Barta bounds for the 1sσ level of NaHe¹²⁺ at R = 0.12

An electron in ℝ³ has H = −½Δ − 11/r_A − 2/r_B in atomic units, with A and B fixed 0.12 apart. With ξ = (r_A+r_B)/0.12 and η = (r_B−r_A)/0.12, 1sσ is f(ξ)g(η), where f has no node and g has no node. We enclose its energy E without any integral.

Bounds are rounded outwards (lower ones down, upper ones up). Gaps come from the printed bounds.

The atomic ψ = exp(−11r_A) has Hψ/ψ = −121/2 − 2/r_B, which has no floor. With both cusps, exp(−11r_A − 2r_B) has Hψ/ψ = −125/2 − 22cos θ, where AB subtends θ at the electron, so −169/2 ≤ E ≤ −81/2.

For E = −(1250/9)p², 2r_Ar_B(H−E) acts on fg as the sum of
X = −(ξ²−1)∂² − 2ξ∂ + p²(ξ²−1) − 1.56ξ and Y = −(1−η²)∂² + 2η∂ + p²(1−η²) − 1.08η.
X's lowest eigenvalue α and Y's lowest β grow with p and cancel at 1sσ, so α + β ≥ 0 at some p proves E ≥ −(1250/9)p². By Barta's inequality they lie within the ranges of Xf/f and Yg/g for positive trial functions.

From below, take p = 0.745, t = (ξ−1)/(ξ+1) in [0,1), and f = (ξ+1)^(0.05) e^(−0.745ξ). Then Xf/f has the term (1.49×1.05 − 1.56)ξ ≥ 0.0045, and the rest is −0.125 − 0.003t, which runs from −0.125 at t = 0 to −0.127 at 1. Adding the ξ term's 0.0045, α ≥ −0.13.
Put g = exp(∫v dη) with v = 0.55 + 0.08η. Then Yg/g = 0.555 − 1.08η − 0.555η² − (1−η²)(0.383 + 0.088η + 0.006η²) + 2η(0.55 + 0.08η)
= 0.173 − 0.068η − 0.019η² + 0.088η³ + 0.006η⁴,
whose turning and end values are 0.140 at η = −1, 0.192 at −0.45, 0.145 at 0.57 and 0.180 at 1. So β ≥ 0.14, α + β ≥ 0.01, and E ≥ −(1250/9)(0.745)² ≥ −77.1. Here and below, coefficients are shown rounded, but each step and value uses the exact ones.

From above, take p = 0.732, and f = (ξ+1)^(0.065) e^(−0.732ξ)h(t). Then Xf/f has the term (1.464×1.065 − 1.56)ξ ≤ −0.00084, and the rest is −0.1602 − 0.0042t − [t(1−t)²h″ + (1 − 4.798t + 0.87t²)h′]/h. Put h = exp(∫v dt) with v = 0.001. That makes the rest
−0.1612 + 0.0006t − 0.0009t² − (1×10⁻⁶)t³,
whose turning and end values are −0.1612 at t = 0, −0.1611 at 0.33 and −0.1615 at 1. Adding the ξ term's −0.00084, α ≤ −0.161.
Put g = exp(∫v dη) with v = 0.571 + 0.049η. Then Yg/g = 0.5358 − 1.08η − 0.5358η² − (1−η²)(0.3750 + 0.0560η + 0.0024η²) + 2η(0.571 + 0.049η)
= 0.1608 + 0.0060η − 0.0652η² + 0.0560η³ + 0.0024η⁴,
whose turning and end values are 0.0360 at η = −1, 0.1609 at 0.05, 0.1528 at 0.70 and 0.1600 at 1. So β ≤ 0.161, α + β ≤ 0, and E ≤ −(1250/9)(0.732)² ≤ −74.42.

At p = 0.745, β's floor 0.14 becomes −0.92 without the coefficient 0.55 and −0.02 without the coefficient 0.08. Without (ξ+1)^(0.05), Xf/f would fall like −0.07ξ and give no bound.

Tuning p and the polynomials in the two exponents, of the listed degrees in t and η, gives these bounds on E. It starts from a fit to the finite-difference results below. The slack is how far the floors lie under α and β at the true p.
degrees | lower | upper | gap/(−E) | slack under α, β | time
0, 0 | −203 | −35 | 224% | 0.003, 1 | 4 ms
0, 1 | −84.6 | −73.0 | 15% | 0.003, 0.2 | 30 ms
1, 2 | −75.9 | −74.5 | 1.9% | 0.0001, 0.02 | 80 ms
1, 3 | −75.09 | −74.93 | 0.21% | 0.0001, 0.002 | 60 ms
2, 4 | −74.9910 | −74.9857 | 0.0071% | 5×10⁻⁶, 5×10⁻⁵ | 70 ms
3, 6 | −74.98856 | −74.98826 | 0.00040% | <10⁻⁶, 3×10⁻⁶ | 0.1 s
4, 8 | −74.9884094 | −74.9884067 | 3.6×10⁻⁶% | <10⁻⁶, <10⁻⁶ | 0.1 s

Finite differences, uncertified, give E ≈ −74.9884 and α = −β ≈ −0.1528. At degree 2, the best Yg/g touches its floor at −1.00 (weight 0.17) and 0.59 (weight 0.83), the weights being the Lagrange multipliers of the search for the highest floor. As a distribution these have ⟨η⟩ = 0.32 and ⟨η²⟩ = 0.46, against the true 0.35 and 0.39.